Casimir inequalities for a spin-(½, 1, ½) Heisenberg strip with three sites, one triangle and one pentagon per cell

Each cell n ∈ ℤ has spins aₙ, bₙ and cₙ of lengths ½, 1 and ½ (ħ = 1), and

H = Σₙ [3 (aₙ·bₙ + bₙ·cₙ + bₙ·bₙ₊₁ + cₙ·aₙ₊₂) + 2 aₙ·cₙ].

Bound the ground-state energy per cell, e, in exact rationals by adding angular momenta.

Bounds and percentage ranges are rounded outwards (lower ends down, upper ends up), but a fraction's decimal after ≈ is rounded to the nearest. The gap and percentages come from the printed bounds.

Averaged over n, let x = ⟨aₙ·bₙ + bₙ·cₙ⟩/2, y = ⟨aₙ·cₙ⟩, z = ⟨bₙ·bₙ₊₁⟩ and u = ⟨cₙ·aₙ₊₂⟩, so that e = 6x + 2y + 3z + 3u. A block here is two groups of spins, with one coupling inside each and one between them. The pairs in a group of total length A add up to [A(A + 1) − Σs(s + 1)]/2, and groups of lengths A ≥ B have a scalar product in [−B(A + 1), AB]. A block's lowest level, averaged over its images under the lattice's symmetries, is a linear inequality on the means, and a linear program combines these.

Single bonds give x ≥ −1, y ≥ −3/4, z ≥ −2 and u ≥ −3/4, so e ≥ −6 − 3/2 − 6 − 9/4 = −63/4 = −15.75.

Blocks of three spins:
- With a₁ + c₁ of length 0 or 1, b₁·(a₁ + c₁) + 2 a₁·c₁ is at least 0 − 3/2 = −3/2 or −2 + 1/2 = −3/2, so x + y ≥ −3/4 (the last optimum had −7/4).
- c₁·(b₁ + a₃) ≥ −½×(3/2 + 1), so x + u ≥ −5/4 (was −7/4).
- b₂·(b₁ + b₃) ≥ −1×(2 + 1), so z ≥ −3/2 (was −2).
Then e = x + 2(x + y) + 3(x + u) + 3z ≥ −1 − 3/2 − 15/4 − 9/2 = −43/4 = −10.75. An optimal point is x = −1, y = 1/4, z = −3/2, u = −1/4.

Blocks of four spins:
- b₂·(b₁ + a₂ + b₃) ≥ −1×(5/2 + 1), so x + 2z ≥ −7/2 (was −4).
Then e = 2(x + y) + (x + 2z) + 3(x + u) + z ≥ −3/2 − 7/2 − 15/4 − 3/2 = −41/4 = −10.25. An optimal point is x = −1/2, y = −1/4, z = −3/2, u = −3/4. Such blocks of five or six gain nothing in x, y, z and u alone.

Bring in the uncoupled p = ⟨bₙ·aₙ₊₁ + cₙ·bₙ₊₁⟩/2 and q = ⟨bₙ·aₙ₊₂ + cₙ·bₙ₊₂⟩/2, which must cancel in the end:
- With b₁ + c₁ of length ½ or 3/2, 3 (a₁ + b₂)·(b₁ + c₁) + 5 b₁·c₁ is at least −15/4 − 5 = −35/4 or −45/4 + 5/2 = −35/4, so 8x + 3y + 3z + 3p ≥ −35/4.
- With b₁ + b₂ + a₃ of length ½, 3/2 or 5/2, 3 c₁·(b₁ + b₂ + a₃) + b₁·b₂ + b₁·a₃ + b₂·a₃ is at least −9/4 − 2 = −17/4, −15/4 − 1/2 = −17/4 or −21/4 + 2 = −13/4, so 3x + z + 3u + 4p + q ≥ −17/4.
- With c₁ + b₂ + a₃ of length 0, 1 or 2, 2 (b₁ + b₃)·(c₁ + b₂ + a₃) + 3 (c₁·b₂ + c₁·a₃ + b₂·a₃) is at least 0 − 21/4 = −21/4, −6 − 9/4 = −33/4 or −12 + 15/4 = −33/4, so 4x + 4z + 3u + 6p + 4q ≥ −33/4.
- With c₁ + a₃ of length 0 or 1, (b₁ + b₃)·(c₁ + a₃) + 3 c₁·a₃ is at least 0 − 9/4 = −9/4 or −3 + 3/4 = −9/4, so 2x + 3u + 2q ≥ −9/4.
- With b₁ + b₂ of length 0, 1 or 2, −2 a₃·(b₁ + b₂) + b₁·b₂ is at least 0 − 2 = −2, −1 − 1 = −2 or −2 + 1 = −1, so z − 2p − 2q ≥ −2.
Then e = (92/85)(x + y) + (26/85)(8x + 3y + 3z + 3p) + (4/85)(3x + z + 3u + 4p + q) + (18/85)(4x + 4z + 3u + 6p + 4q) + (63/85)(2x + 3u + 2q) + (101/85)(z − 2p − 2q) ≥ −69/85 − 91/34 − 1/5 − 297/170 − 567/340 − 202/85 = −3223/340 ≈ −9.4794. An optimal point is x = −77/170, y = −101/340, z = −123/85, u = −207/340, p = 3/85, q = 41/170.

Bring in the uncoupled r = ⟨aₙ·bₙ₊₁ + bₙ·cₙ₊₁⟩/2 and t = ⟨bₙ·bₙ₊₂⟩, which must cancel in the end:
- With b₁ + a₂ + c₂ + b₃ of length 0, 1, 2 or 3, 3 b₂·(b₁ + a₂ + c₂ + b₃) + b₁·a₂ + b₁·c₂ + b₁·b₃ + a₂·c₂ + a₂·b₃ + c₂·b₃ is at least 0 − 11/4 = −11/4, −6 − 7/4 = −31/4, −9 + 1/4 = −35/4 or −12 + 13/4 = −35/4, so 6x + y + 6z + 2p + 2r + t ≥ −35/4.
- With b₁ + c₁ of length ½ or 3/2, −3 b₃·(b₁ + c₁) + 2 b₁·c₁ is at least −3/2 − 2 = −7/2 or −9/2 + 1 = −7/2, so 2x − 3q − 3t ≥ −7/2.
- With a₁ + c₁ of length 0 or 1, −b₂·(a₁ + c₁) + a₁·c₁ is at least 0 − 3/4 = −3/4 or −1 + 1/4 = −3/4, so y − p − r ≥ −3/4.
- a₁·b₂ ≤ ½×1, so r ≤ 1/2.
Then e = (52/35)(x + y) + (12/35)(6x + y + 6z + 2p + 2r + t) + (8/35)(3x + z + 3u + 4p + q) + (27/35)(2x + 3u + 2q) + (4/35)(2x − 3q − 3t) + (6/35)(y − p − r) + (5/7)(z − 2p − 2q) − (18/35)r ≥ −39/35 − 3 − 34/35 − 243/140 − 2/5 − 9/70 − 10/7 − 9/35 = −253/28 ≈ −9.0357. An optimal point is x = −29/56, y = −13/56, z = −8/7, u = −19/28, p = 1/56, q = 23/56, r = 1/2, t = 23/56.

All two-group blocks of up to six among nine consecutive spins (ordered a₁, b₁, c₁, a₂, …), with 16 unknowns, give e ≥ −8.5827 from 14 inequalities, a separate certificate that is not printed. The uncoupled p, q, r and t were picked with hindsight, by trying subsets of the means in this program's certificate.

From above, take products of blocks in which two groups at full length are coupled to their least total spin. The projection theorem gives the moments, and a bond between blocks has their product. Periods of 1, 2 and 3 cells were searched.
- Single spins, repeated every two cells: point a₁, c₁, b₂ up and b₁, a₂, c₂ down. Then x = −1/2, y = 1/4, z = −1 and u = 1/4, so e ≤ −19/4 = −4.75.
- Pairs, repeated every two cells: couple c₁ with a₃ to a singlet, so that ⟨c₁·a₃⟩ = −3/4; likewise c₂ with a₄; point b₁ up and b₂ down. Then x = 0, y = 0, z = −1 and u = −3/4, so e ≤ −21/4 = −5.25.
- Up to five spins, repeated every three cells: couple b₁ + a₂ (spin 3/2) with c₁ + b₂ (spin 3/2) to a singlet, so that, for example, ⟨b₁·b₂⟩ = −5/3, ⟨c₁·a₂⟩ = −5/12 and ⟨b₁·c₁⟩ = −5/6; couple c₂ with a₄ to a singlet, so that ⟨c₂·a₄⟩ = −3/4; couple a₃ + c₃ (spin 1) with b₃ to a singlet, so that, for example, ⟨a₃·b₃⟩ = −1. Then x = (2×0 − 2×5/6 − 2×1)/6 = −11/18, y = (2×0 + 1/4)/3 = 1/12, z = (−5/3 + 2×0)/3 = −5/9 and u = (2×0 − 3/4)/3 = −1/4, so e ≤ −71/12 ≈ −5.9167.

Numerically, locally translation-invariant density matrices on 9 spins certify e ≥ −7.947 (0.6 s for the best cluster tried), and a matrix-product state of bond dimension 32 certifies e ≤ −7.443 (1 s). The gap between the rational bounds −8.5827 (from all two-group blocks) and −71/12 is 2.67, about 36% of |e| ≈ 7.443. By the numerical bounds, the rational lower bound's own error is 23 to 43% of that gap.

The matrix-product state has x = −0.439, y = −0.032, z = −1.127, u = −0.455, p = 0.099, q = 0.119, r = 0.319 and t = 0.434 (uncertified). Its excess over −253/28, which includes its own error, is the sum of each inequality's slack times its multiplier:

inequality | slack | multiplier | product
x + y ≥ −3/4 | 0.279 | 52/35 | 0.415
6x + y + 6z + 2p + 2r + t ≥ −35/4 | 0.592 | 12/35 | 0.203
3x + z + 3u + 4p + q ≥ −17/4 | 0.956 | 8/35 | 0.219
2x + 3u + 2q ≥ −9/4 | 0.245 | 27/35 | 0.189
2x − 3q − 3t ≥ −7/2 | 0.963 | 4/35 | 0.110
y − p − r ≥ −3/4 | 0.300 | 6/35 | 0.051
z − 2p − 2q ≥ −2 | 0.437 | 5/7 | 0.312
r ≤ 1/2 | 0.181 | 18/35 | 0.093

These products, from the rounded means, add up to 1.592.

With coupling J on the x, z and u bonds, e = 2Jx + 2y + Jz + Ju. Keep to coupled pairs. Other blocks then matter too:
- c₁·(a₁ + a₃) ≥ −½×(1 + 1), so y + u ≥ −1.
- b₂·(b₁ + a₂ + c₂ + b₃) ≥ −1×(3 + 1), so x + z ≥ −2.

J | optimal x, y, z, u | e ≥
0 to 2/3 | 0, −3/4, −3/2, −1/4 | −3/2 − (7/4)J
2/3 to 8 | −1/2, −1/4, −3/2, −3/4 | −1/2 − (13/4)J